Is the CCSD density matrix that of any state? Dihydroxyacetylene (HOCCOH) with C–O at 2.2 Å, (8e, 8o)

The model geometry is C2, with these bond lengths in Å: C1–O1, C2–O2 1.31; C1–C2 1.19; O1–H1, O2–H2 0.97. Angles: O1–C1–C2 180°, C1–C2–O2 180°, H1–O1–C1 111°. Dihedral: H1–O1–O2–H2 105°. From there C1–O1 and C2–O2 are set to 2.2 Å, the pieces moving rigidly. H is the Coulomb Hamiltonian of 8 electrons in the 8 natural orbitals of a ¹A CASSCF/cc-pVDZ solution, with 11 inner orbitals (6 a, 5 b) kept full. This finite model is defined by its integrals in double precision, and its lower bounds say nothing about the continuum.

Orbitals (C2 labels; main atomic weights):
1 (a), 2 (b): π(C1–C2); C 2p 100%
3 (b): σ(C–O); O 2p 40%, C 2p 32%
4 (a): σ(C–O); O 2p 65%, C 2p 24%
5 (b): σ*(C–O); O 2p 60%, C 2s 22%
6 (a): σ*(C–O); C 2p 41%, O 2p 35%
7 (a), 8 (b): π*(C1–C2); C 2p 100%

The determinant Φ with occupations |22220000⟩ lies at −226.0919 hartree. E is H's lowest singlet eigenvalue, in millihartree (mEh) from there, and −E will be called the correlation energy. Which positivity conditions do the CCSD moments break, and does that take the CCSD energy below E?

Energy bounds are rounded outwards (lower ones down, upper ones up), and the Hartree–Fock, MP2, CCSD and CCSD(T) energies towards E. The bounds' gaps, and the percentages that follow, come from the printed numbers.

⟨H⟩ is linear in the one- and two-electron density matrices (the moments), so its minimum under conditions that every state obeys is a lower bound, here certified in interval arithmetic. The minimizing moments are called the optimum. With annihilators a, occupations n = a†a and their total N, ⟨B†B⟩ ≥ 0 for any linear combination B of monomials aa (D), a†a† (Q) or a†a (G). For aaa (T1) or a†aa (T2), the three-electron terms cancel in ⟨B†B + BB†⟩ ≥ 0. The moments are spin-invariant, and obey the sum rules ⟨X(N − 8)⟩ = ⟨XS_z⟩ = 0 for X = 1 or a†a.

Full CI (900 ¹A functions) gives a state Ψ with the leading weights |22220000⟩ 0.594, |22111100⟩ 0.126, |22202000⟩ 0.096, |22020200⟩ 0.026, |22002200⟩ 0.022, |11220011⟩ 0.013. Ψ proves E ≤ −300.04 and is numerically exact, so a lower bound's gap to that is its own slack. MP2, CCSD (iterated from the CISD amplitudes) and CCSD(T) are floating-point values for the same H, on the restricted Hartree–Fock solution that Φ relaxes to. Its HOMO–LUMO gap is 0.39 hartree. In mEh from Φ, it lies at −1.09, MP2 at −187.22, CCSD at −303.26 and CCSD(T) at −305.84.

The CCSD moments are symmetrized matrix elements between its left (Λ) and right states. They obey the sum rules and give its energy, but since the two states differ, squares need not be positive. Like the optima, they are uncertified. In this selection, n with no arrow counts both spins, and S is an orbital's spin.
rounded mean of | Ψ | CCSD | DQG+T1+T2 | DQG
n₁ | 1.914 | 1.896 | 1.907 | 1.831
n₂ | 1.913 | 1.895 | 1.906 | 1.831
n₃ | 1.694 | 1.654 | 1.693 | 1.709
n₄ | 1.549 | 1.460 | 1.541 | 1.544
n₅ | 0.452 | 0.540 | 0.463 | 0.548
n₆ | 0.304 | 0.346 | 0.305 | 0.317
n₇, n₈ | 0.087 | 0.105 | 0.092 | 0.110
a†₅↑a†₅↓a₄↓a₄↑ | −0.290 | −0.358 | −0.290 | −0.307
a†₆↑a†₆↓a₃↓a₃↑ | −0.192 | −0.267 | −0.186 | −0.152
a†₇↑a†₇↓a₂↓a₂↑ | −0.136 | −0.144 | −0.136 | −0.153
S₅·S₆ | −0.094 | −0.104 | −0.091 | −0.073
S₃·S₄ | −0.093 | −0.104 | −0.091 | −0.079

An eigenvalue is the least value of a condition's mean square over B with coefficients of norm 1. For the CCSD moments:
condition | eigenvalue | its operator B
D | −0.055 | 0.66 a₅↓a₅↑ − 0.62 a₆↓a₆↑ + 0.34 a₄↓a₄↑ − 0.21 a₃↓a₃↑ + …
Q | −0.055 | 0.65 a†₄↑a†₄↓ − 0.63 a†₃↑a†₃↓ + 0.34 a†₅↑a†₅↓ − 0.21 a†₆↑a†₆↓ + …
G | −0.051 | 0.46 a†₄↑a₆↑ + 0.46 a†₄↓a₆↓ + 0.46 a†₃↑a₅↑ + 0.46 a†₃↓a₅↓ − 0.19 a†₅↑a₃↑ + …
T1 | −0.035 | 0.66 a₅↓a₅↑a₂↑ − 0.54 a₆↓a₆↑a₂↑ + 0.35 a₄↓a₄↑a₂↑ − 0.18 a₃↓a₃↑a₂↑ + 0.13 a₆↑a₄↓a₂↑ + …
T2 | −0.069 | 0.47 a†₄↓a₅↓a₅↑ − 0.42 n₅↓a₄↑ − 0.39 n₅↑a₄↑ − 0.25 n₆↑a₄↑ + 0.23 a†₆↓a₅↓a₃↑ + …

CCSD violates D, for example on orbitals 4 [σ(C–O)] and 5 [σ*(C–O)]. Take B₁ = a₄↓a₄↑ and B₂ = a₅↓a₅↑.
rounded mean of | Ψ | CCSD
B₁†B₁ = n₄↑n₄↓ | 0.695 | 0.623
B₂†B₂ = n₅↑n₅↓ | 0.146 | 0.163
B₁†B₂ = a†₄↑a†₄↓a₅↓a₅↑ | −0.290 | −0.358
In the last column the cross term's size exceeds the Cauchy–Schwarz limit √(0.623×0.163) = 0.319. For B = B₁ + 2B₂, ⟨B†B⟩ = 0.623 + 4×0.163 − 4×0.358 = −0.157, against 0.119 in Ψ.

CCSD violates Q, for example on orbitals 4 [σ(C–O)] and 5 [σ*(C–O)]. Take B₁ = a†₅↑a†₅↓ and B₂ = a†₄↑a†₄↓.
rounded mean of | Ψ | CCSD
B₁†B₁ = (1−n₅↑)(1−n₅↓) = 1 − n₅↑ − n₅↓ + n₅↑n₅↓ | 0.694 | 0.623
B₂†B₂ = (1−n₄↑)(1−n₄↓) = 1 − n₄↑ − n₄↓ + n₄↑n₄↓ | 0.146 | 0.163
B₁†B₂ = a₅↓a₅↑a†₄↑a†₄↓ = a†₄↑a†₄↓a₅↓a₅↑ | −0.290 | −0.358
In the last column the cross term's size exceeds the Cauchy–Schwarz limit √(0.623×0.163) = 0.319. For B = B₁ + 2B₂, ⟨B†B⟩ = 0.623 + 4×0.163 − 4×0.358 = −0.157, against 0.118 in Ψ.

CCSD violates G, for example on orbitals 3, 4 [σ(C–O)] and 5, 6 [σ*(C–O)]. Take B₁ = a†₆↓a₄↓ and B₂ = a†₃↑a₅↑.
rounded mean of | Ψ | CCSD
B₁†B₁ = n₄↓(1−n₆↓) = n₄↓ − n₄↓n₆↓ | 0.710 | 0.619
B₂†B₂ = (1−n₃↑)n₅↑ = n₅↑ − n₃↑n₅↑ | 0.088 | 0.062
B₁†B₂ = a†₄↓a₆↓a†₃↑a₅↑ = a†₃↑a†₄↓a₆↓a₅↑ | 0.198 | 0.211
In the last column the cross term's size exceeds the Cauchy–Schwarz limit √(0.619×0.062) = 0.196. For B = B₁ − 3B₂, ⟨B†B⟩ = 0.619 + 9×0.062 − 6×0.211 = −0.089, against 0.314 in Ψ.

CCSD violates T1, for example on orbitals 1 [π(C1–C2)], 4 [σ(C–O)] and 5 [σ*(C–O)]. Take B₁ = a₄↓a₄↑a₁↑ and B₂ = a₅↓a₅↑a₁↑ (braces are anticommutators).
rounded mean of | Ψ | CCSD
{B₁†, B₁} = n₁↑n₄↑n₄↓ + (1−n₁↑)(1−n₄↑)(1−n₄↓) = 1 − n₁↑ − n₄↑ − n₄↓ + n₁↑n₄↑ + n₁↑n₄↓ + n₄↑n₄↓ | 0.674 | 0.582
{B₂†, B₂} = n₁↑n₅↑n₅↓ + (1−n₁↑)(1−n₅↑)(1−n₅↓) | 0.167 | 0.204
{B₁†, B₂} = [n₁↑ + (1−n₁↑)]a†₄↑a†₄↓a₅↓a₅↑ = a†₄↑a†₄↓a₅↓a₅↑ | −0.290 | −0.358
In the last column the cross term's size exceeds the Cauchy–Schwarz limit √(0.582×0.204) = 0.345. For B = 2B₁ + 3B₂, ⟨B†B + BB†⟩ = 4×0.582 + 9×0.204 − 12×0.358 = −0.132, against 0.719 in Ψ.

CCSD violates T2, for example on orbitals 4 [σ(C–O)], 5 [σ*(C–O)] and 8 [π*(C1–C2)]. Take B₁ = a†₈↓a₄↓a₄↑ and B₂ = a†₈↓a₅↓a₅↑.
rounded mean of | Ψ | CCSD
{B₁†, B₁} = n₄↑n₄↓(1−n₈↓) + (1−n₄↑)(1−n₄↓)n₈↓ = n₈↓ + n₄↑n₄↓ − n₄↑n₈↓ − n₄↓n₈↓ | 0.674 | 0.582
{B₂†, B₂} = n₅↑n₅↓(1−n₈↓) + (1−n₅↑)(1−n₅↓)n₈↓ | 0.167 | 0.204
{B₁†, B₂} = [(1−n₈↓) + n₈↓]a†₄↑a†₄↓a₅↓a₅↑ = a†₄↑a†₄↓a₅↓a₅↑ | −0.290 | −0.358
In the last column the cross term's size exceeds the Cauchy–Schwarz limit √(0.582×0.204) = 0.345. For B = 2B₁ + 3B₂, ⟨B†B + BB†⟩ = 4×0.582 + 9×0.204 − 12×0.358 = −0.132, against 0.719 in Ψ.

The lower bounds L are:
conditions | L | gap over −E | seconds
DQ | −1934.26 | 545% | 0.1
DQG | −338.60 | 13% | 0.2
DQG+T1 | −313.70 | 4.6% | 0.5
DQG+T1+T2 | −303.00 | 0.99% | 3.9
Each comes with an identity ⟨H⟩ − L = a sum of squares, which holds for any moments that obey the sum rules. Split by condition, the certificates found give, in mEh:
certificate | moments | D | Q | G | T1 | T2 | rounding | ⟨H⟩ − L
DQ | Ψ | 901.20 | 733.01 | – | – | – | 0.01 | 1634.22
DQ | CCSD | 902.92 | 728.07 | – | – | – | 0.01 | 1631.00
DQG | Ψ | 9.91 | 3.86 | 24.79 | – | – | 0.00 | 38.56
DQG | CCSD | 11.08 | 0.85 | 23.40 | – | – | 0.01 | 35.34
DQG+T1 | Ψ | 1.65 | 1.29 | 5.40 | 5.33 | – | −0.01 | 13.66
DQG+T1 | CCSD | −0.53 | −1.52 | 5.63 | 6.86 | – | 0.00 | 10.44
DQG+T1+T2 | Ψ | 0.10 | 0.29 | 0.75 | 0.27 | 1.54 | 0.01 | 2.96
DQG+T1+T2 | CCSD | −0.74 | −1.62 | 1.23 | 0.23 | 0.64 | 0.00 | −0.26

Only DQG+T1+T2 shows that CCSD is below E, and puts it at least 0.26 mEh below (about 0.087% of −E). The most negative term of the DQG+T1+T2 certificate is from Q. Only DQG+T1+T2 shows that CCSD(T) is below E, and puts it at least 2.84 mEh below (about 0.95% of −E). MP2 is at least 112.82 mEh above E (about 38% of −E).